Bottom of the lowest band, from local energies, in a base-centred orthorhombic lattice with space group Cmcm

A particle in the infinite continuum has H = −∇² + V, where

V = 1.5 C₁ + 1.5 C₂
C₁ = cos x cos y
C₂ = cos x sin y sin z

The coordinates are the phases bᵢ·r of the conventional cell's reciprocal basis, so ∇² = ∂x² + 1.5∂y² + 0.5∂z², with energies in units of ħ²b₁²/2m. Reciprocal vectors G = (h, j, l) have integer entries with h + j even, and |G|² = h² + 1.5j² + 0.5l². Bound the least energy E₀, which is measured from V's mean.

Bounds are rounded outwards (lower ones down, upper ones up). Percentages come from the printed numbers.

Term by term V ≥ −(1.5×1 + 1.5×1) = −3, and subdividing the cell proves V ≥ v = −2.13. To improve on E₀ ≥ −2.13, write H = (∇ + ∇S)†·(∇ + ∇S) + ε, with S real and periodic. Here ε = V + ∇²S − |∇S|² is the local energy of exp(−S). The first term is nonnegative and annihilates exp(−S), so min ε ≤ E₀ ≤ max ε (Barta).

Build S from C₁ and C₂. Each symmetrized wave C below has −∇²C = tC, so its coefficient in ∇Cᵢ·∇Cⱼ is that in CᵢCⱼ times (tᵢ + tⱼ − t)/2.

wave | t | size at most
C₁ | 2.5 | 1
C₂ | 3 | 1
C₃ = cos 2z | 2 | 1
C₄ = cos 2x | 4 | 1
C₅ = cos 2x cos 2z | 6 | 1
C₆ = cos 2y | 6 | 1
C₇ = sin 2y sin z | 6.5 | 1
C₈ = cos 2y cos 2z | 8 | 1
C₉ = cos 2x cos 2y | 10 | 1
C₁₀ = cos 2x sin 2y sin z | 10.5 | 1
C₁₁ = cos 2x cos 2y cos 2z | 12 | 1

C₁² = 1/4 + (1/4) C₄ + (1/4) C₆ + (1/4) C₉, so |∇C₁|² = 5/8 + (1/8) C₄ − (1/8) C₆ − (5/8) C₉
C₁C₂ = (1/4) C₇ + (1/4) C₁₀, so ∇C₁·∇C₂ = −(1/8) C₇ − (5/8) C₁₀
C₂² = 1/8 − (1/8) C₃ + (1/8) C₄ − (1/8) C₅ − (1/8) C₆ + (1/8) C₈ − (1/8) C₉ + (1/8) C₁₁, so |∇C₂|² = 3/8 − (1/4) C₃ + (1/8) C₄ − (1/8) C₈ + (1/4) C₉ − (3/8) C₁₁

For S = s₁C₁ + s₂C₂, ε has mean −0.625 s₁² − 0.375 s₂², and its terms include C₁ times 1.5 − 2.5 s₁ and C₂ times 1.5 − 3 s₂.

The coefficients 0.6 and 0.5 would make ∇²S cancel V. Tuned for a term-by-term estimate, S = 0.58 C₁ + 0.5 C₂ gives
ε = −0.304 + 0.05 C₁ + 0.0625 C₃ − 0.0733 C₄ + 0.04205 C₆ + 0.0725 C₇ + 0.03125 C₈ + 0.14775 C₉ + 0.3625 C₁₀ + 0.09375 C₁₁.
The waves add up to at most 0.9356 in size, so E₀ ≥ −1.240.

Tuned for the true minimum, S = 0.45 C₁ + 0.39 C₂ gives
ε = −0.1836 + 0.375 C₁ + 0.33 C₂ + 0.038025 C₃ − 0.044325 C₄ + 0.0253125 C₆ + 0.043875 C₇ + 0.0190125 C₈ + 0.0885375 C₉ + 0.219375 C₁₀ + 0.0570375 C₁₁.
At (0, π/2, 3π/2), ε ≈ −0.634, and subdivision proves −0.653 ≤ ε ≤ 0.50 everywhere.

Since min ε is concave in S, it can be maximized numerically, and then proved by subdivision. The listed waves join S in order of their terms' sizes in the last ε above. The shortfall is measured from the upper end of −0.30700 ≤ E₀ ≤ −0.30699, which Ritz's method and a Schur complement give in 679 fully symmetric functions (the ground state is positive, so it has that symmetry).

waves in S | rounded coefficients of C₁, C₂ | E₀ ≥ | relative shortfall | time
C₁ and C₂ | 0.45, 0.39 | −0.650 | 112% | 73 ms
+ C₉, C₁₀ | 0.54, 0.46 | −0.482 | 57% | 0.1 s
+ C₄, C₇, C₁₁ | 0.54, 0.46 | −0.424 | 38% | 0.7 s
+ C₃, C₅, C₆, C₈ | 0.55, 0.47 | −0.362 | 18% | 3.8 s
+ 11 more from the previous row's ε | 0.58, 0.49 | −0.319 | 3.9% | 0.6 s
+ 22 more from the previous row's ε | 0.58, 0.49 | −0.3091 | 0.69% | 1.5 s

Add one wave to C₁ and C₂ and optimize again, for six of the nine others. C₃ with a rounded coefficient of 0.037 gives E₀ ≥ −0.589 (removing 18% of the shortfall), C₄ with −0.018 gives −0.581 (20%), C₇ with 0.012 gives −0.581 (20%) and C₁₀ with 0.022 gives −0.515 (39%). C₉ and C₁₁ each remove little or nothing.

Second-order perturbation theory gives −1.5²×(1/4)/2.5 − 1.5²×(1/8)/3 ≈ −0.3188, which is provably too low, by about 3.8% of |E₀|.